Building a superpotential for a power plus a logarithm in two dimensions, one function at a time

In the continuum in two dimensions, H = −∇² + V(r) (ħ = 1, mass ½), with V(r) = r + ln r. Bound the lowest level E with m = 0 and with |m| = 2 by factorizing H. Errors are relative to the kinetic energy.

Bounds are rounded outwards (lower ones down, upper ones up). Errors come from the printed numbers, unless stated otherwise.

For m = 0 and any φ(r), let A = d/dr − 1/(2r) + φ. On reduced radial functions H = A†A + L, where L = V + φ′ + φ/r − φ², so E ≥ inf L (Barta), as A†A ≥ 0. If the solution of Au = 0 has a finite norm and energy, it gives the upper bound ⟨L⟩. Maximizing inf L is a convex problem. Of 32 candidate terms, each step adds the one that does best and can be rounded and proved in interval arithmetic, with near ties going to the shorter formula. A few of the others, picked by rank, are compared with it, using unrounded and uncertified optima. The tables give each step's bounds, L at a few radii, and the time to round and prove the lower bound. Errors are measured from the middle of the node count's interval.

1. Alone, √r leaves an error of 15%. Using √(0.2 + r) instead would make it 1.7 times as large, and using a constant instead would make it 5.6 times as large. With φ = √r, L = 1.5/√r + ln r ≥ 1.424, tightest at r ≈ 0.56. Here u = √r exp(−2r^(3/2)/3).
2. Adding r/√(4 + r²) removes 73% of the error. That gain would be 92% as large with r/(4 + r²), under 1% with e^(−r) and under 1% with 1/√r. With φ = 0.8√r + 0.545r/√(4 + r²), L = 1.2/√r + 0.36r + ln r + 1.09/√(4 + r²) − 0.872r^(3/2)/√(4 + r²) − 0.297025r²/(4 + r²) − 0.545r²/(4 + r²)^(3/2) ≥ 1.528, tightest at r ≈ 0.44 and 1.9. Here u = √r exp(−8r^(3/2)/15 − 0.545√(4 + r²)).
3. Adding r e^(−2r) removes 68% of the error. That gain would be 90% as large with r/(0.04 + r²), under 1% with 1/(1 + r) and under 1% with 1/√r. With φ = 0.4√r + 1.25r/√(4 + r²) + 0.49r e^(−2r), L = 0.6/√r + 0.84r + ln r + 2.5/√(4 + r²) − r^(3/2)/√(4 + r²) − 1.5625r²/(4 + r²) − 1.25r²/(4 + r²)^(3/2) + 0.98e^(−2r) − 0.98r e^(−2r) − 0.392r^(3/2) e^(−2r) − 1.225r²e^(−2r)/√(4 + r²) − 0.2401r²e^(−4r) ≥ 1.554, tightest at r ≈ 0.34 and 1.1.
4. Adding r e^(−0.25r²) removes 66% of the error. That gain would be 89% as large with r e^(−0.5r). With φ = 0.34√r + 1.48r/√(4 + r²) + 0.589r e^(−2r) − 0.0666r e^(−0.25r²), φ′ = 0.17/√r + 5.92/(4 + r²)^(3/2) + 0.589(1 − 2r)e^(−2r) + 0.0333(r² − 2)e^(−0.25r²) and L ≥ 1.562, tightest at r ≈ 0.69 and 1.6.

A validated node count gives 1.5660563 < E < 1.5660564, with a kinetic energy near 0.953.
step | lower | error | upper | error | L(0.07) | L(0.38) | L(0.82) | L(1.4) | L(3) | time
1 | 1.424 | 15% | 1.5691 | 0.32% | 3.010 | 1.466 | 1.458 | 1.604 | 1.965 | 9 ms
2 | 1.528 | 4.0% | 1.56662 | 0.059% | 2.437 | 1.531 | 1.548 | 1.538 | 1.607 | 40 ms
3 | 1.554 | 1.3% | 1.56639 | 0.035% | 1.687 | 1.555 | 1.556 | 1.558 | 1.878 | 70 ms
4 | 1.562 | 0.43% | 1.566094 | 0.0040% | 1.6062 | 1.5656 | 1.5624 | 1.5627 | 1.6884 | 0.1 s

Refitting without one term multiplies the final unrounded error by ∞ (√r), 13 (r/√(4 + r²)), 9.0 (r e^(−2r)) and 2.9 (r e^(−0.25r²)). At step 4 the dual optimum (uncertified), the lowest-energy distribution that these terms can't rule out, puts probabilities 0.108, 0.602 and 0.290 at r ≈ 0.152, 0.670 and 1.68. Its ⟨r⟩ ≈ 0.907 and ⟨V⟩ ≈ 0.613 compare with the true 0.906 and 0.613.

For |m| = 2, L = V + φ′ + 5φ/r − φ².

1. Alone, √r leaves an error of 5.2%. Using √(0.5 + r) instead would make it 1.6 times as large, and using a constant instead would make it 4.5 times as large. With φ = 0.85√r, L = 4.675/√r + 0.2775r + ln r ≥ 4.55, tightest at r ≈ 2.1. Here u = r^(5/2) exp(−17r^(3/2)/30).
2. Adding r e^(−0.1r) removes 96% of the error. That gain would be 97% as large with r/(1 + r²). With φ = 0.404√r + 0.368r e^(−0.1r), L = 2.222/√r + 0.836784r + ln r + 2.208e^(−0.1r) − 0.0368r e^(−0.1r) − 0.297344r^(3/2) e^(−0.1r) − 0.135424r²e^(−0.2r) ≥ 4.6318, tightest at r ≈ 1.4 and 2.8. Here u = r^(5/2) exp(−101r^(3/2)/375 + 36.8e^(−0.1r) + 3.68r e^(−0.1r)).
3. Adding r e^(−r) removes 40% of the error. That gain would be 47% as large with r/√(0.25 + r²). With φ = 0.16√r + 0.5432r e^(−0.1r) + 0.209r e^(−r), L = 0.88/√r + 0.9744r + ln r + 3.2592e^(−0.1r) − 0.05432r e^(−0.1r) − 0.173824r^(3/2) e^(−0.1r) − 0.29506624r²e^(−0.2r) + 1.254e^(−r) − 0.209r e^(−r) − 0.06688r^(3/2) e^(−r) − 0.2270576r²e^(−1.1r) − 0.043681r²e^(−2r) ≥ 4.6333, tightest at r ≈ 1.4 and 2.5.

A validated node count gives 4.6355386 < E < 4.6355387, with a kinetic energy near 1.63.
step | lower | error | upper | error | L(0.7) | L(1.5) | L(2.2) | L(3) | L(4) | time
1 | 4.55 | 5.2% | 4.6393 | 0.23% | 5.425 | 4.639 | 4.551 | 4.630 | 4.834 | 8 ms
2 | 4.6318 | 0.23% | 4.635575 | 0.0022% | 4.6995 | 4.6319 | 4.6336 | 4.6323 | 4.6577 | 40 ms
3 | 4.6333 | 0.14% | 4.635582 | 0.0027% | 4.6338 | 4.6334 | 4.6336 | 4.6347 | 4.6625 | 80 ms

At step 3 the dual optimum (uncertified), the lowest-energy distribution that these terms can't rule out, puts probabilities 0.009, 0.252 and 0.739 at r ≈ 0.617, 1.25 and 2.61. Its ⟨r⟩ ≈ 2.25 and ⟨V⟩ ≈ 3.01 compare with the true 2.25 and 3.01.

These factorizations alone put the excitation energy between 3.0672 and 3.0736.